Model of an ion on its second red and first blue sidebands: bounds on ⟨σz⟩

A doublet (σz = ±1, σ₊ = σ₋† = |↑⟩⟨↓|) couples to an untruncated oscillator a. In units of a's quantum,
H = a†a + σz + 0.4(a²σ₊ + a†²σ₋) + 0.4(a†σ₊ + aσ₋).
Enclose ⟨σz⟩ in the lowest of the states that H connects to |0,↓⟩ (no quanta).

Bounds are rounded outwards (lower ones down, upper ones up), and pivots are rounded down. Widths come from the printed numbers.

a²σ₊ annihilates |0,↓⟩, and a†σ₊ and a†²σ₋ alternately generate |0,↓⟩, |1,↑⟩, |3,↓⟩, |4,↑⟩, |6,↓⟩, …. In this chain d(n) = ⟨n|H|n⟩ and β(n) = ⟨n−1|H|n⟩², counting sites from 0.
|3j,↓⟩: d(2j) = 3j − 1, β(2j) = 0.16(3j)(3j−1).
|3j+1,↑⟩: d(2j+1) = (3j+1) + 1 = 3j + 2, β(2j+1) = 0.16(3j+1).
Thus d = −1, 2, 2, 5, 5, 8, 8, 11, … and β = 0, 0.16, 0.96, 0.64, 4.8, 1.12, 11.52, 1.6, ….

The lowest state is a trial state for H + εσz, whose lowest level therefore obeys E(ε) ≤ E(0) + ε⟨σz⟩. So E(0) is needed from above, and E(±ε) from below. The state ψ = (100, −15, 5, −1) has Σψ² = 10251 and Σdψ² = −10000 + 450 + 50 + 5 = −9495, and the links subtract 2(1500√0.16 + 75√0.96 + 5√0.64) ≥ 1354.9, so ⟨H⟩ ≤ (−9495 − 1354.9)/10251 ≤ −1.0584. Its own value of σz, (−10000 + 225 − 25 + 1)/10251 ≈ −0.956, is no bound.

For ε = 0.05, d(2j) = 3j − 1.05 and d(2j+1) = 3j + 2.05. For any weight q > 0, a link can lower the energy by at most qψ(n)² + (β/q)ψ(n−1)², by a completed square. So H ≥ diag R, with R(n) = d(n) − q(n) − β(n+1)/q(n+1) and q(0) = 0. The weights q(2j) = 0.64(3j) and q(2j+1) = 0.64(3j+1) give
R(2j) = 3j − 1.05 − 0.64(3j) − 0.25 = 1.08j − 1.3,
R(2j+1) = 3j + 2.05 − 0.64(3j+1) − 0.25(3j+2) = 0.33j + 0.91.
Beyond site 3, R(n) ≥ R(4) = 0.86 ≥ x = −1.1067, so there the pivots of H − x, eliminated inwards by p(n) = d(n) − x − β(n+1)/p(n+1), are at least q(n). From q(4) = 3.84, rounding down:
p(3): 6.1567 − 4.8/3.84 → 4.9067
p(2): 3.0567 − 0.64/4.9067 → 2.9262
p(1): 3.1567 − 0.96/2.9262 → 2.8286
p(0): 0.0567 − 0.16/2.8286 → 0.0001
All are positive, so E(0.05) ≥ −1.1067.

For ε = −0.05, d(2j) = 3j − 0.95 and d(2j+1) = 3j + 1.95. The same q gives R(2j) = 1.08j − 1.2 and R(2j+1) = 0.33j + 0.81. Beyond site 3, R(n) ≥ R(4) = 0.96 ≥ x = −1.0109, and from q(4) = 3.84:
p(3): 5.9609 − 4.8/3.84 → 4.7109
p(2): 3.0609 − 0.64/4.7109 → 2.925
p(1): 2.9609 − 0.96/2.925 → 2.6326
p(0): 0.0609 − 0.16/2.6326 → 0.0001
So E(−0.05) ≥ −1.0109.

Hence ⟨σz⟩ ≥ (−1.1067 + 1.0584)/0.05 = −0.966 and ⟨σz⟩ ≤ (−1.0584 + 1.0109)/0.05 = −0.95. With more digits in the energies:
last site kept | ε | lower | upper | width/range of σz
1 | ±0.1 | −1.06 | −0.84 | 0.11
1 | ±0.01 | −1.96 | 0.06 | 1.0
1 | ±0.001 | −11.0 | 9.1 | 10
3 | ±0.1 | −0.9614 | −0.9541 | 0.0037
3 | ±0.01 | −0.965 | −0.951 | 0.0070
3 | ±0.001 | −1.03 | −0.89 | 0.070
7 | ±0.1 | −0.9608 | −0.9548 | 0.0030
7 | ±0.01 | −0.95831 | −0.95771 | 3.0e-4
7 | ±0.001 | −0.958039 | −0.957977 | 3.1e-5

The curvature −E″(0) ≈ 0.059 adds about 0.059|ε| to the width at small ε, while errors in the energies are divided by |ε|. From the row with last site 7 and ε = ±0.001, −0.958039 ≤ ⟨σz⟩ ≤ −0.957977.